Temple and Schur bounds for Mn₃Fe₂ as a cubane with a dangling site

Sites 1, 2, 3 are Mn³⁺ (s = 2); sites 4, 5 are Fe³⁺ (s = 5/2). H = Σ J Sᵢ·Sⱼ over 7 bonds (model values, cm⁻¹):
J = 25 on 1–4
J = 20 on 2–4, 3–4
J = 10 on 4–5
J = −8 on 1–2, 1–3, 2–3
Bound E(S), the lowest energy of total spin S, and find the ground state's spin.

Bounds are rounded outwards (lower ones down, upper ones up), and the squared elements w and the terms of Schur's sum are rounded up. Errors and differences come from the printed numbers.

With S(…) summing spins, H is H₀ = −8 S₁·S₃ − 8 S(1,3)·S₂ + 20 S(1,2,3,5)·S₄ plus V = 5 S₁·S₄ − 10 S₄·S₅. If S(1,3), S(1,2,3) and S(1,2,3,5) have spins a, b and c, H₀ has Kambe's levels ε = −4 b(b+1) − 10 c(c+1) + 10 S(S+1) − 15.5. Piece by piece,
  5 S₁·S₄ ≥ −5×2×(5/2 + 1) = −35
  −10 S₄·S₅ ≥ −10×(5/2)×(5/2) = −62.5
So V ≥ −35 − 62.5 = −97.5.

By Weyl, a sector's nth level is at least its nth ε − 97.5; ρ is this bound for n = 2. Its first Kambe state has ⟨H⟩ = η ≥ E, where each bond of V adds J × projection factors × the dot product of the groups it joins. V's squared elements w to other states follow from 6j symbols, and only nonzero ones are listed. Temple gives E ≥ η − Σw/(ρ − η) if η < ρ. The Schur complement gives E ≥ L if L < ρ and Σ w/(ε − 97.5 − L) ≤ η − L.

S = 6, 53 multiplets: (a, b, c) = (4, 6, 17/2) at ε = −571, (4, 6, 15/2) at −401, (3, 5, 15/2) at −353, (4, 5, 15/2) at −353, …
  η = −571 + 5×(4/17)×(−95/4) − 10×(5/17)×(−95/4) = −17989/34, between −529.089 and −529.088, and ρ = −498.5.
  To (4, 6, 15/2) at −401: w = (5 + 3×10)²×225/578 < 476.9
  To (3, 5, 15/2) at −353: w = 5²×135/68 < 49.64
  To (4, 5, 15/2) at −353: w = 5²×45/68 < 16.55
  Temple: E ≥ −529.089 − 543.09/30.588 ≥ −546.85.
  Schur: L = −541.04 works, as 476.9/42.54 + 49.64/90.54 + 16.55/90.54 ≤ 11.211 + 0.549 + 0.183 = 11.943 ≤ 11.951.

S = 5, 70 multiplets: (a, b, c) = (4, 6, 15/2) at ε = −521, (3, 5, 15/2) at −473, (4, 5, 15/2) at −473, (4, 6, 13/2) at −371, …
  η = −521 + 5×(194/765)×(−85/4) − 10×(61/255)×(−85/4) = −4474/9, between −497.112 and −497.111, and ρ = −570.5.
  To (3, 5, 15/2) at −473: w = 5²×85/216 < 9.838
  To (4, 5, 15/2) at −473: w = 5²×85/648 < 3.28
  To (4, 6, 13/2) at −371: w = (5 + 3×10)²×374/567 < 808.1
  To (3, 5, 13/2) at −323: w = 5²×340/189 < 44.98
  To (4, 5, 13/2) at −323: w = 5²×340/567 < 15
  Temple fails, as η ≥ ρ.
  Schur: L = −570.71 works, as 9.838/0.21 + 3.28/0.21 + 808.1/102.21 + 44.98/150.21 + 15/150.21 ≤ 46.848 + 15.62 + 7.907 + 0.3 + 0.1 = 70.775 ≤ 73.598.

S = 4, 82 multiplets: (a, b, c) = (4, 6, 13/2) at ε = −471, (3, 5, 13/2) at −423, (4, 5, 13/2) at −423, (2, 4, 13/2) at −383, …
  η = −471 + 5×(164/585)×(−75/4) − 10×(31/195)×(−75/4) = −36463/78, between −467.475 and −467.474, and ρ = −520.5.
  To (3, 5, 13/2) at −423: w = 5²×4000/5577 < 17.94
  To (4, 5, 13/2) at −423: w = 5²×4000/16731 < 5.977
  To (4, 6, 11/2) at −341: w = (5 + 3×10)²×400/507 < 966.5
  To (3, 5, 11/2) at −293: w = 5²×3000/1859 < 40.35
  To (4, 5, 11/2) at −293: w = 5²×1000/1859 < 13.45
  Temple fails, as η ≥ ρ.
  Schur: L = −521.08 works, as 17.94/0.58 + 5.977/0.58 + 966.5/82.58 + 40.35/130.58 + 13.45/130.58 ≤ 30.932 + 10.306 + 11.704 + 0.31 + 0.104 = 53.356 ≤ 53.605.

S = 3, 85 multiplets: (a, b, c) = (4, 6, 11/2) at ε = −421, (3, 5, 11/2) at −373, (4, 5, 11/2) at −373, (2, 4, 11/2) at −333, …
  η = −421 + 5×(46/143)×(−65/4) − 10×(5/143)×(−65/4) = −4856/11, between −441.455 and −441.454, and ρ = −470.5.
  To (3, 5, 11/2) at −373: w = 5²×10125/10648 < 23.78
  To (4, 5, 11/2) at −373: w = 5²×3375/10648 < 7.925
  To (4, 6, 9/2) at −311: w = (5 + 3×10)²×90/121 < 911.2
  To (3, 5, 9/2) at −263: w = 5²×1890/1331 < 35.5
  To (4, 5, 9/2) at −263: w = 5²×630/1331 < 11.84
  Temple fails, as η ≥ ρ.
  Schur: L = −472.45 works, as 23.78/1.95 + 7.925/1.95 + 911.2/63.95 + 35.5/111.95 + 11.84/111.95 ≤ 12.195 + 4.065 + 14.249 + 0.318 + 0.106 = 30.933 ≤ 30.995.

Diagonalization certifies −532.7096 ≤ E(6) ≤ −532.7095. Errors from that upper end, relative to η − E ≈ −529.088 + 532.7095 = 3.6215, with Schur and Ritz keeping the lowest Kambe states exactly:
  Weyl: ≥ −668.5 (3750%)
  Temple: ≥ −546.85 (390%)
  1 state: ≥ −541.04 (230%), ≤ −529.088 (100%)
  2 states: ≥ −533.21 (14%), ≤ −532.30 (11%)
  4 states: ≥ −532.783 (2.0%), ≤ −532.57 (3.9%)
  5 states: ≥ −532.7194 (0.27%), ≤ −532.686 (0.65%)
  10 states: ≥ −532.7106 (0.030%), ≤ −532.7062 (0.091%)
With the true second level, about −392.4, in place of ρ, Temple's formula would give −529.088 − 543.09/136.688 ≈ −533.06, an error of 9.7%.

For other spins Weyl gives E(7) ≥ −528.5 from (4, 6, 17/2), E(2) ≥ −468.5 from (4, 6, 9/2), E(1) ≥ −418.5 from (4, 6, 7/2), and no less for the rest. That leaves S = 5 and 6 open. With every sector diagonalized, E(6) ≤ −532.7095 and any other spin has E ≥ −503.814, so 6 is lowest, by at least 28.8955 cm⁻¹.